Bounds on the strength of the ¹A₁ → ¹B₂ line of the thionine cation

The thionine cation, C₁₂H₁₀N₃S⁺, has the SMILES Nc1ccc2nc3ccc(N)cc3[s+]c2c1, whose order numbers its heavy atoms. It is held planar, with these (y, z) in Å and their images under y → −y: N1 (−5.00, 0.90), C2 (−3.76, 0.37), C3 (−3.60, −1.05), C4 (−2.35, −1.60), C5 (−1.18, −0.78), N6 (0, −1.41), C12 (2.62, 1.20), C13 (1.35, 0.65), S14 (0, 1.70), H on N1 (−5.83, 0.32), H on N1 (−5.15, 1.90). The other hydrogens lie on the outer bisectors, with C–H = 1.09 Å. Ĥ is the Coulomb Hamiltonian of 6 of its 18 valence π electrons (112 electrons in all are frozen) in 10 orbitals: π₇² π₈² π₉² of Hartree–Fock (RHF) in 6-31G, and the 7 virtual π combinations closest to the STO-3G space. Its rounded integrals define a finite-basis problem, not the continuum one. Energies are in mEh, with totals counted from E(RHF) = −1020.618 Eh. The Fock levels are π₇ −505, π₈ −446 (30% on S14), π₉ −410 (17% each on C5 and C7), π₁₀ −89 (27% on N6), π₁₁ 48 (17% each on C13 and C15), π₁₂ 89 (18% each on C4 and C8), π₁₃ 101 (14% each on C4 and C8), π₁₄ 160 (18% on N6), π₁₅ 288 (12% each on C10 and C2) and π₁₆ 330 (12% each on C5 and C7). Percentages are uncertified weights of orbitals on atoms and, below, of vectors in excitations i → a of the RHF determinant (only the largest are listed). The active orbitals are then relaxed to minimize the mean energy of the two states below (CASSCF), and keep their names.

ψ₀ is the lowest of 2510 ¹A₁ states and ψ₁ the lowest of 2440 ¹B₂ states (in C₂v), ω above it. Bound T = |⟨ψ₁|Σy|ψ₀⟩|, with the sum over electrons, in bohr, and this component's oscillator strength f = ⅔ωT² (ω in Eh), given sharp floors under the next level of each symmetry. The trial pairs φ₀, φ₁ start from the determinant with RHF's occupations and its best combination of single excitations (rank 0/1), and are improved by the Ritz method in their Krylov spaces. Bounds are rounded outwards. Widths are taken from the printed bounds; other table entries, intermediate steps and diagnostics use unrounded values.

As an exception, the bounds on f come from the printed ones on T and ω. The sines s₀ and s₁ and the margin e are rounded up, and the percentage after “at least” down.

ψ₁ is 83% π₉ → π₁₀. The second levels, rounded down and proved by untimed Cholesky factorizations, are β = 111 for ¹A₁ (82% π₈ → π₁₀) and 210 for ¹B₂ (58% π₈ → π₁₁). Filling the highest eigenvalues of y in these orbitals, 7.66, 6.12 and 4.4, with 6 electrons gives ‖Σy‖ ≤ 36.4.

A trial state with mean energy E and spread σ is within an angle tan θ ≤ σ/(β − E) of its target; call the resulting sines s₀ and s₁. Let t = |⟨φ₁|Σy|φ₀⟩|, and let Δ_j = √(‖Σy φ_j‖² − t²) be the size of whatever else the operator makes of φ_j. Splitting each ψ along and across its φ, Cauchy–Schwarz puts T within e = s₁Δ₀ + s₀Δ₁ + s₀s₁‖Σy‖ of t cos θ₀ cos θ₁.

At Krylov 6, tan θ₀ ≤ 11.69/(111 + 37.09) and tan θ₁ ≤ 19.25/(210 − 95.17), so s₀ = 0.0788 and s₁ = 0.166. There t = 3.697, Δ₀ = 3.70 (65% π₈ → π₁₁ and 5.2% π₉ → π₁₃) and Δ₁ = 6.04 (26% π₇ → π₁₀ and 23% π₉² → π₁₀²). So e = 0.166×3.70 + 0.0788×6.04 + 0.0788×0.166×36.4 ≈ 1.57, and T lies between 0.9832×3.697 − e and 3.697 + e, in [2.0, 5.3]. Temple's corrections σ²/(β − E) are 0.923 and 3.23, which put ω in [129.0, 133.2] about E₁ − E₀ = 132.26.
trial pair | dimensions | ms | t | Δ₀ | Δ₁ | s₀ | s₁ | T | ω | f
rank 0/1 | 1/10 | 0.4 | 4.236 | 4.04 | 7.61 | 0.826 | 0.947 | [0, 43] | [−358, 388] | ≤ 480
Krylov 2 | 2/2 | 16 | 4.002 | 3.81 | 6.92 | 0.428 | 0.672 | [0, 20] | [58, 173] | [0, 47]
Krylov 4 | 4/4 | 25 | 3.784 | 3.68 | 6.19 | 0.145 | 0.319 | [0, 7.6] | [120, 137] | [0, 5.3]
Krylov 6 | 6/6 | 34 | 3.697 | 3.70 | 6.04 | 0.0788 | 0.166 | [2.0, 5.3] | [129.0, 133.2] | [0.3, 2.5]
Krylov 8 | 8/8 | 43 | 3.663 | 3.75 | 6.02 | 0.0378 | 0.0783 | [3.0, 4.3] | [131.29, 132.22] | [0.78, 1.63]
Krylov 12 | 12/12 | 60 | 3.629 | 3.82 | 6.01 | 0.00475 | 0.0232 | [3.50, 3.75] | [131.837, 131.903] | [1.07, 1.24]
Krylov 16 | 16/16 | 77 | 3.618 | 3.83 | 6.00 | 0.000720 | 0.00472 | [3.595, 3.641] | [131.887, 131.890] | [1.136, 1.166]
Krylov 24 | 24/24 | 110 | 3.617 | 3.83 | 6.00 | 3.50×10⁻⁵ | 0.000223 | [3.6158, 3.6181] | [131.889, 131.890] | [1.1495, 1.1511]

At Krylov 24, 80% of e comes from the upper state's angle alone; the upper state is 115 below its β, and the lower one 148. T's interval, of first order in the errors, is 0.064% of its middle wide, while ω's, of second order, is 0.00076%. This space has no diffuse or outer correlating orbitals, so the real line can lie far from the model's. The starting pair gives f = 1.80, at least 56% too high.